The best order of 6 unequal ions in a linear harmonic trap

6 classical particles move on the x axis: 3 of kind A (charge q = 1, trap energy 0.5x²), 1 of kind B (charge q = 1, trap energy x²) and 2 of kind C (charge q = 2, trap energy 1.5x²). A pair at distance r adds qq′/r. Find the order in the ground state, and enclose its energy E₀.

Bounds, including the cost of other orders, are rounded outwards (lower ones down, upper ones up), and the closest rival's energy down and its slack up. Percentages come from the printed bounds.

Clusters first. Write each trap energy as kx²/2. The k total 11, so Lagrange's identity bounds the trap energy below by Σ_pairs kk′r²/22, and each pair can be minimized alone.
pair | number | energy | best r | minimum
AA | 3 | (1/22)r² + 1/r | 2.224 | 0.6745
AB | 3 | (1/11)r² + 1/r | 1.765 | 0.8498
AC | 6 | (3/22)r² + 2/r | 1.943 | 1.5441
BC | 2 | (3/11)r² + 2/r | 1.542 | 1.9455
CC | 1 | (9/22)r² + 4/r | 1.697 | 3.5352
So E₀ ≥ 21.26. The sum of a triple's three such pair energies has the minimum (certified as below) AAA 2.258 (×1), ABA 2.485 (×3), ACA 3.961 (×6), ABC 4.611 (×6), ACC 7.118 (×3), CBC 8.094 (×1). Each pair lies in 4 triples, and dividing the total by 4 gives E₀ ≥ 22.64. The 15 clusters of 4, divided by 6, give 23.97. The 6 clusters of 5, divided by 4, give 25.08.

In a fixed order each pair energy is convex in x′ − x, so it lies above its tangent at trial positions, a constant force qq′/r². The particles then decouple. With G the net force on one from the others, minimizing kx²/2 − Gx gives E ≥ E_trial − Σ (kx − G)²/(2k) for that whole order. Take AACBCA at −2.39, −1.55, −0.61, 0.21, 1.05, 2.19. For each later particle, a row gives the distance, the pair energy and the force on that particle.
A₁ | 0.84, 1.190476, 1.417 | 1.78, 1.123596, 0.631 | 2.6, 0.384615, 0.148 | 3.44, 0.581395, 0.169 | 4.58, 0.218341, 0.048
A₂ | 0.94, 2.12766, 2.263 | 1.76, 0.568182, 0.323 | 2.6, 0.769231, 0.296 | 3.74, 0.26738, 0.071
C₃ | 0.82, 2.439024, 2.974 | 1.66, 2.409639, 1.452 | 2.8, 0.714286, 0.255
B₄ | 0.84, 2.380952, 2.834 | 1.98, 0.505051, 0.255
C₅ | 1.14, 1.754386, 1.539
particle | G | kx | slack
A₁ | −2.413 | −2.39 | 0.000265
A₂ | −1.536 | −1.55 | 9.80×10⁻⁵
C₃ | −1.787 | −1.83 | 0.000308
B₄ | 0.356 | 0.42 | 0.00102
C₅ | 3.212 | 3.15 | 0.000641
A₆ | 2.168 | 2.19 | 0.000242
The rows' pair energies sum to 3.498423 + 3.732453 + 5.562949 + 2.886003 + 1.754386, and the trap adds 8.711350. The minimum for AACBCA is therefore in [26.1429, 26.1456].

trial for AACBCA | lower | upper | gap/E₀
equal spacing 0.9 from −2.45, matched to the equilibrium | 24.8 | 26.4 | 6.1%
equilibrium rounded to 0.1 | 25.91 | 26.18 | 1.0%
equilibrium rounded to 0.01 | 26.1429 | 26.1456 | 0.010%
equilibrium rounded to 0.001 | 26.14518 | 26.14529 | 0.00042%
Measured from the final upper bound, the cluster bounds leave 19%, 13%, 8.3% and 4.1%.

The closest rival, AABCCA, taken at −2.38, −1.54, −0.78, 0.03, 1.07, 2.2, has the unbalanced forces 0.012, 0.049, −0.063, −0.009, −0.032, 0.023, so it can't go below its energy less its slack, 26.255 − 0.003 = 26.252. Certifying all 30 orders (up to reflection) at their equilibria, in interval arithmetic, took 0.05 s. The table has the lowest 14 and the highest two.
rank | order | spacings | E, at least
1 | AACBCA | 0.84, 0.94, 0.82, 0.84, 1.13 | 26.14528
2 | AABCCA | 0.84, 0.75, 0.81, 1.04, 1.14 | 26.254
3 | AACCBA | 0.84, 0.94, 1.01, 0.84, 0.93 | 26.400
4 | ACABCA | 1.11, 0.80, 0.62, 0.82, 1.12 | 26.858
5 | ABACCA | 0.90, 0.62, 0.81, 1.03, 1.13 | 27.006
6 | ABCACA | 0.92, 0.83, 0.80, 0.81, 1.12 | 27.095
7 | AAABCC | 0.81, 0.70, 0.66, 0.80, 1.08 | 27.25
8 | AAACBC | 0.81, 0.70, 0.84, 0.80, 0.89 | 27.28
9 | AACBAC | 0.84, 0.93, 0.80, 0.64, 0.83 | 27.35
10 | AABCAC | 0.84, 0.75, 0.80, 0.82, 0.84 | 27.45
11 | AACABC | 0.84, 0.93, 0.79, 0.61, 0.87 | 27.62
12 | AACCAB | 0.84, 0.94, 1.01, 0.85, 0.65 | 27.63
13 | AABACC | 0.83, 0.73, 0.60, 0.79, 1.07 | 27.65
14 | AAACCB | 0.81, 0.70, 0.85, 1.00, 0.88 | 27.70
29 | BAAACC | 0.61, 0.61, 0.60, 0.77, 1.06 | 29.76
30 | BCAAAC | 0.85, 0.76, 0.59, 0.60, 0.80 | 30.12
The first equilibrium's energy is at most 26.14529. So 26.14528 ≤ E₀ ≤ 26.14529, and the ground state is AACBCA. Any inequivalent order costs at least 0.10 more, about 0.38% of E₀.